A ground-state bootstrap for the cluster–Ising chain in a field

Each site n ∈ ℤ has a spin ½, with Pauli matrices Xₙ, Yₙ, Zₙ, and

H = Σₙ [−XₙZₙ₊₁Xₙ₊₂ − XₙXₙ₊₁ + 0.5 Zₙ].

Without a trial state, bound ⟨Zₙ⟩ and the energy per site, e, in every translation-invariant ground state.

Bounds are rounded outwards (lower ones down, upper ones up). Widths and percentages come from the printed bounds.

A ground state is stationary and no local operator A can lower its energy, so ⟨[H, A]⟩ = 0 and ⟨A†[H, A]⟩ ≥ 0. Here

[H, Xₙ] = 2i(0.5Yₙ − Xₙ₋₁YₙXₙ₊₁),
[H, Yₙ] = 2i(−0.5Xₙ − Xₙ₋₁Zₙ − ZₙXₙ₊₁ − Xₙ₋₂Zₙ₋₁Zₙ + Xₙ₋₁XₙXₙ₊₁ − ZₙZₙ₊₁Xₙ₊₂),
[H, Zₙ] = 2i(Xₙ₋₁Yₙ + YₙXₙ₊₁ + Xₙ₋₂Zₙ₋₁Yₙ + YₙZₙ₊₁Xₙ₊₂).

A semidefinite program over locally translation-invariant density matrices on four spins gives only ⟨Zₙ⟩ ≥ −1. Each line adds one equation, or the real part of one inequality, rescaled and with its strings translated to the origin. It was picked for its gain and brevity, from up to 12 violated ones tried at that step. Its value at the previous optimum and the program's new bound follow. Any last steps that gained almost nothing are left out.
- A = X₁Y₂: ⟨2Z₁ − X₁X₂ − Y₁Y₂ + 2X₁Z₂X₃ + 2X₁Z₂Z₃X₄⟩ = 0 (was −2.00), and now ⟨Zₙ⟩ ≥ −0.847.

Starting afresh from ⟨Zₙ⟩ ≤ 1:
- A = 2X₁X₂ − iY₁X₂ − 2Y₁Y₂: ⟨17Z₁ − 10X₁X₂ + 4Z₁Z₂ − 4X₁X₃ − 4X₁X₂Z₃ − 18X₁Z₂X₃ − 4X₁Z₂X₃Z₄⟩ ≤ −4 (was 21.00), and now ⟨Zₙ⟩ ≤ 0.741.
- A = 2X₂ − iY₂ + 2X₁Z₂: ⟨17Z₁ − 16X₁X₂ − 4Y₁Y₂ − 14X₁Z₂X₃ + 8X₁Z₃X₄ + 8X₁Z₂Z₃X₄⟩ ≤ −12 (was 1.36), and now ⟨Zₙ⟩ ≤ 0.394.
- A = X₁Y₂: ⟨2Z₁ − X₁X₂ − Y₁Y₂ + 2X₁Z₂X₃ + 2X₁Z₂Z₃X₄⟩ = 0 (was 0.33), and now ⟨Zₙ⟩ ≤ 0.392.

Starting afresh from e ≤ 1.310:
- A = 2Z₂ − 2iX₁Y₂ − iY₁X₂: ⟨9Z₁ − 18X₁X₂ + 4Y₁Y₂ + 4Z₁Z₂ + 8X₁X₃ − 4X₁X₂Z₃ − 18X₁Z₂X₃ + 8X₁Z₃X₄⟩ ≤ −8 (was 31.82), and now e ≤ 0.305.
- A = X₁ − iY₁: ⟨Z₁ − 2X₁X₂ − 2X₁X₃ − 4X₁Z₂X₃⟩ ≤ −1 (was 2.36), and now e ≤ −0.048.
- A = X₁ − iY₁ + Z₁X₂: ⟨5Z₁ − 7X₁X₂ − Y₁Y₂ − 8X₁Z₂X₃ + 4X₁Z₂X₄ + 2X₁Z₂Z₃X₄⟩ ≤ −6 (was −0.09), and now e ≤ −0.313.

The state may be averaged over complex conjugation and over the Pauli strings that commute with H, which settles many equations. With the remaining ones that fit the window (for single strings A within it), and the inequalities of all A on k adjacent spins, the bounds are as follows. Widths are those of e, relative to the estimate |e| ≈ 1.27011 from the trial state below.

spins | k | equations | ⟨Zₙ⟩ | e | width / |e| | time
3 | 1 | 0 | −1 to 0.891 | −1.369 to 0.409 | 140% | 0.05 s
4 | 2 | 2 | −0.847 to 0.340 | −1.310 to −0.498 | 64% | 0.08 s
5 | 3 | 14 | −0.356 to −0.082 | −1.281 to −1.254 | 2.1% | 0.5 s
6 | 3 | 68 | −0.272 to −0.089 | −1.2752 to −1.256 | 1.5% | 7 s

A matrix-product state of bond dimension 32 has ⟨Zₙ⟩ = −0.1595 and proves e ≤ −1.27011. On six spins:

conditions | ⟨Zₙ⟩
equations only | −0.760 to 0.760
equations, k = 1 | −0.760 to 0.452
equations, k = 2 | −0.760 to 0.263
equations, k = 3 | −0.272 to −0.089
e ≤ −1.27011 only | −0.319 to −0.106
equations, k = 3, e ≤ −1.27011 | −0.261 to −0.118

On six spins positivity alone gives e ≥ −1.2752, and commutators add nothing to these digits. Without a trial state, the best bounds are −0.272 ≤ ⟨Zₙ⟩ ≤ −0.089 and −1.2752 ≤ e ≤ −1.256. They come from the first table's row for six spins. The programs' certificates are not printed.